When does a Dirac level dive? Critical couplings of the softened and screened field (2 + r)/(2(r + 4)(1 + r))

In the continuum in three dimensions (ħ = c = 1, unit mass), the radial Dirac equations are G′ + κG/r = (1 + E − V)F and F′ − κF/r = (1 − E + V)G. Here V = −ζf, with f = (2 + r)/(2(r + 4)(1 + r)). For κ = −1, 1 and −2, bound the ζ at which the lowest level reaches the lower continuum, E = −1. Errors are relative to that ζ.

Bounds are rounded outwards (lower ones down, upper ones up). Errors come from the printed numbers.

At E = −1, eliminating F leaves the form ∫[(G′ + κG/r)²/(ζf) + (2 − ζf)G²] dr, which is positive until the level dives. Completing the square with any y(r) gives ζ ≥ inf L, where L = (2 + y′ − 2κy/r)/((1 + y²)f). Setting the form to zero for a trial G, with averages in G², gives ζ ≤ (1 + √(1 + PK))/P, with P = ⟨f⟩ and K = ⟨(G′/G + κ/r)²/f⟩. From a simple start, and with coefficients from convex optimization, each step adds the term that does best and can be rounded and proved in interval arithmetic, with near ties going to the shorter formula. A few of the others, picked by rank, are compared with it, using unrounded and uncertified optima. The tables give L at a few radii, the lower bound's error, and the time to round and prove it. Errors are measured from the middle of a validated node count's interval.

Take κ = −1.
1. With y = 0.5, L = (2 + 1/r)/(1.25f) ≥ 15.9, tightest at r ≈ 0.92.
2. Adding 1/(2 + r) removes 96% of the error. That gain would be 99% as large with ln(1 + 2r) and 59% with r/(0.25 + r²). With y = 1.28 − 2.5/(2 + r), y′ + 2y/r = 2.56/r − 2.5(4 + r)/(r(2 + r)²) and L ≥ 17.604, tightest at r ≈ 0.36 and 1.4.
3. Adding r/(4 + r²) removes 65% of the error. That gain would be 70% as large with r e^(−0.5r) and 12% with 1/(1 + r). With y = 1.5 − 2.94/(2 + r) − 0.349r/(4 + r²), y′ + 2y/r = 3/r − 2.94(4 + r)/(r(2 + r)²) − 0.349(12 + r²)/(4 + r²)² and L ≥ 17.646, tightest at r ≈ 0.54 and 1.9.
4. Adding ln(1 + 2r) removes 75% of the error. That gain would be 91% as large with 1/(0.5 + r) and 76% with e^(−r). With y = 0.8 − 1.59/(2 + r) − 0.33r/(4 + r²) + 0.22308 ln(1 + 2r), y′ + 2y/r = 1.6/r − 1.59(4 + r)/(r(2 + r)²) − 0.33(12 + r²)/(4 + r²)² + 0.44616(ln(1 + 2r)/r + 1/(1 + 2r)) and L ≥ 17.6632, tightest at r ≈ 0.87 and 2.1.
A node count gives 17.66903 < ζ < 17.66904.
step | L(0.2) | L(0.55) | L(1) | L(1.8) | L(3) | error | time
1 | 25.7 | 16.9 | 16.0 | 17.5 | 20.9 | 10% | 8 ms
2 | 17.745 | 17.633 | 17.624 | 17.651 | 18.244 | 0.37% | 80 ms
3 | 17.882 | 17.647 | 17.656 | 17.647 | 17.762 | 0.13% | 0.3 s
4 | 17.6665 | 17.6680 | 17.6640 | 17.6664 | 17.7116 | 0.033% | 0.2 s
G = r e^(−1.2r) has P ≈ 0.145738 and K = ⟨1.2²/f⟩ ≈ 10.3890, so ζ ≤ 17.742 (0.41%).

Take κ = 1.
1. With y = −0.5, L = (2 + 1/r)/(1.25f) ≥ 15.9, tightest at r ≈ 0.92.
2. Adding 1/√r removes 96% of the error. That gain would be 96% as large with 1/(0.5 + r). With y = 1.2 − 1.683/√r, y′ − 2y/r = −2.4/r + 4.2075/r^(3/2) and L ≥ 20.51, tightest at r ≈ 0.58 and 1.6.
3. Adding r/√(1 + r²) removes 79% of the error. That gain would be 92% as large with r/(4 + r²). With y = 2.3 − 2.248/√r − 0.7583r/√(1 + r²), y′ − 2y/r = −4.6/r + 5.62/r^(3/2) + 0.7583(1 + 2r²)/(1 + r²)^(3/2) and L ≥ 20.651, tightest at r ≈ 0.37, 0.94 and 2.2.
A node count gives 20.6894 < ζ < 20.6895.
step | L(0.2) | L(0.64) | L(1.2) | L(2) | L(3) | error | time
1 | 25.7 | 16.4 | 16.2 | 18.0 | 20.9 | 23% | 7 ms
2 | 22.42 | 20.52 | 20.56 | 20.59 | 21.39 | 0.87% | 90 ms
3 | 21.063 | 20.674 | 20.665 | 20.655 | 20.782 | 0.19% | 0.2 s
G = r² e^(−1.5r) has P ≈ 0.127045 and K = ⟨(3/r − 1.5)²/f⟩ ≈ 13.0492, so ζ ≤ 20.704 (0.070%).

Take κ = −2.
1. With y = 0.5, L = (2 + 2/r)/(1.25f) ≥ 20.9, tightest at r ≈ 1.4.
2. Adding ln(1 + r) removes 99% of the error. That gain would be 97% as large with 1/(5 + r). With y = 0.048 + 0.5164 ln(1 + r), y′ + 4y/r = 0.192/r + 0.5164(4 ln(1 + r)/r + 1/(1 + r)) and L ≥ 22.214, tightest at r ≈ 0.83 and 2.1.
3. Adding r e^(−0.2r) removes 59% of the error. That gain would be 71% as large with e^(−0.5r). With y = 0.04 + 0.626 ln(1 + r) − 0.0826r e^(−0.2r), y′ + 4y/r = 0.16/r + 0.626(4 ln(1 + r)/r + 1/(1 + r)) + 0.01652(r − 25)e^(−0.2r) and L ≥ 22.2244, tightest at r ≈ 0.93 and 2.1.
A node count gives 22.23151 < ζ < 22.23152.
step | L(0.5) | L(0.94) | L(1.5) | L(2.3) | L(4) | error | time
1 | 25.9 | 21.5 | 21.0 | 22.2 | 26.7 | 6.0% | 10 ms
2 | 22.301 | 22.217 | 22.221 | 22.217 | 22.430 | 0.079% | 60 ms
3 | 22.3023 | 22.2247 | 22.2264 | 22.2249 | 22.2444 | 0.032% | 0.1 s
G = r² e^(−1.5r) has P ≈ 0.127045 and K = ⟨1.5²/f⟩ ≈ 18.4498, so ζ ≤ 22.265 (0.15%). G = r^(5/2) e^(−1.8r) has P ≈ 0.126120 and K = ⟨(0.5/r − 1.8)²/f⟩ ≈ 17.9091, so ζ ≤ 22.243 (0.052%).

The local and trial bounds alone prove that κ = −1 dives before κ = 1, and prove that κ = 1 dives before κ = −2.